The vorticity at which a superconducting ring nucleates in a non-uniform field

The linearized Ginzburg–Landau operator H = (−i∇ − A)² acts on the continuum ring 1/2 < r < 1, with ∂ψ/∂r = 0 at r = 1/2 and ∂ψ/∂r = 0 at r = 1. The field is B = 8 − 8r², in the hole too, plus a line of 2/3 flux quanta at the centre, so A_φ = (2/3)/r + 4r − 2r³. Which angular factor e^(imφ) has the lowest level E, and what is E?

Bounds, including those on the potential, are rounded outwards (lower ones down, upper ones up). Gaps come from the printed numbers.

The enclosed flux is Φ = 2/3 + 4r² − 2r⁴ quanta, and sector m has the potential (m − Φ)²/r². Since 37/24 ≤ Φ ≤ 8/3, any m < 1 or m > 3 has a higher potential everywhere than the nearer of those two, and can't be lowest. Put r = 1/2 + ½x and call the radial function f(x). For f > 0 obeying the boundary conditions, a sector's lowest level lies within the range of Hf/f (Barta). When its numerator and denominator are expanded in x^j(1 − x)^(n − j), with n the larger degree, Hf/f is a weighted mean of the ratios of their coefficients. Numerical solutions suggest separating the sectors at 1.

The potential alone exceeds 1.1 for m = 1.

m = 2: Hf = [−(576 + 1152x + 576x²)f″ − (576 + 576x)f′ + (121 − 792x + 1164x² + 696x³ − 762x⁴ − 360x⁵ + 108x⁶ + 72x⁷ + 9x⁸)f]/(144 + 288x + 144x²), with f′(1) = 0 and f′(0) = 0.
  f = 1, f′ = 0,
  Hf/f = (121 − 792x + 1164x² + 696x³ − 762x⁴ − 360x⁵ + 108x⁶ + 72x⁷ + 9x⁸)/(144 + 288x + 144x²).
The ratios are 121/144 ≈ 0.84, 176/1440 ≈ 0.12, −992/6192 ≈ −0.16, −2176/14976 ≈ −0.15, 928/22320 ≈ 0.04, 5888/21024 ≈ 0.28, 5632/12240 ≈ 0.46, 2048/4032 ≈ 0.51, 256/576 ≈ 0.44, all below 1.

m = 3: Hf = [−(576 + 1152x + 576x²)f″ − (576 + 576x)f′ + (1225 − 2520x + 876x² + 1272x³ − 618x⁴ − 360x⁵ + 108x⁶ + 72x⁷ + 9x⁸)f]/(144 + 288x + 144x²).
  f = 8 + 6x² − 10x³ + 7x⁴ − 2x⁵, f′ = 12x − 30x² + 28x³ − 10x⁴,
  Hf/f = (2888 − 6336x + 38550x² − 55210x³ + 21415x⁴ + 4702x⁵ − 4392x⁶ + 11748x⁷ − 2550x⁸ − 1932x⁹ + 810x¹⁰ + 198x¹¹ − 81x¹² − 18x¹³)/(1152 + 2304x + 2016x² + 288x³ − 1008x⁴ + 288x⁵ + 432x⁶ − 288x⁷).
The ratios are 2888/1152 ≈ 2.51, 31208/17280 ≈ 1.81, 187782/119520 ≈ 1.57, 776632/504000 ≈ 1.54, 2260565/1443312 ≈ 1.57, 4654273/2959920 ≈ 1.57, 6838160/4467888 ≈ 1.53, 7228864/5023728 ≈ 1.44, 5533232/4207824 ≈ 1.31, 3091248/2593872 ≈ 1.19, 1278592/1144368 ≈ 1.12, 395008/342288 ≈ 1.15, 85824/62208 ≈ 1.38, 9792/5184 ≈ 1.89, all above 1.

So the ground state has m = 2. Polynomials fitted to flatten Hf/f about the numerical energies, checked exactly, for it and for m = 3, which lies about 1.20 higher:
degree | E ≥ | E ≤ | m = 3 level ≥ | ≤ | E's gap/splitting | seconds
3 | 0.00 | 0.86 | 0.0 | 4.5 | 0.72 | 0.01
4 | 0.03 | 0.56 | 0.7 | 2.3 | 0.44 | 0.02
6 | 0.269 | 0.292 | 1.435 | 1.534 | 0.019 | 0.02
8 | 0.2798 | 0.2811 | 1.4790 | 1.4861 | 0.0011 | 0.02
11 | 0.280468 | 0.280482 | 1.482420 | 1.482508 | 1.2e-5 | 0.05
15 | 0.280475069 | 0.280475092 | 1.48246343 | 1.48246363 | 1.9e-8 | 0.05

The candidate sectors' lowest levels are about 2.694 (m = 1), 0.280 (m = 2) and 1.482 (m = 3).

The lowest sector as B is scaled, with the flux line fixed:
factor | m | lower | upper
0.3 | 1 | 0.0448 | 0.0449
0.55 | 1 | 0.5056 | 0.5057
0.85 | 2 | 0.1790 | 0.1791
1 | 2 | 0.2804 | 0.2805
1.1 | 2 | 0.4545 | 0.4546
So E is lower at factor 0.85 than at 0.55, although the field is stronger.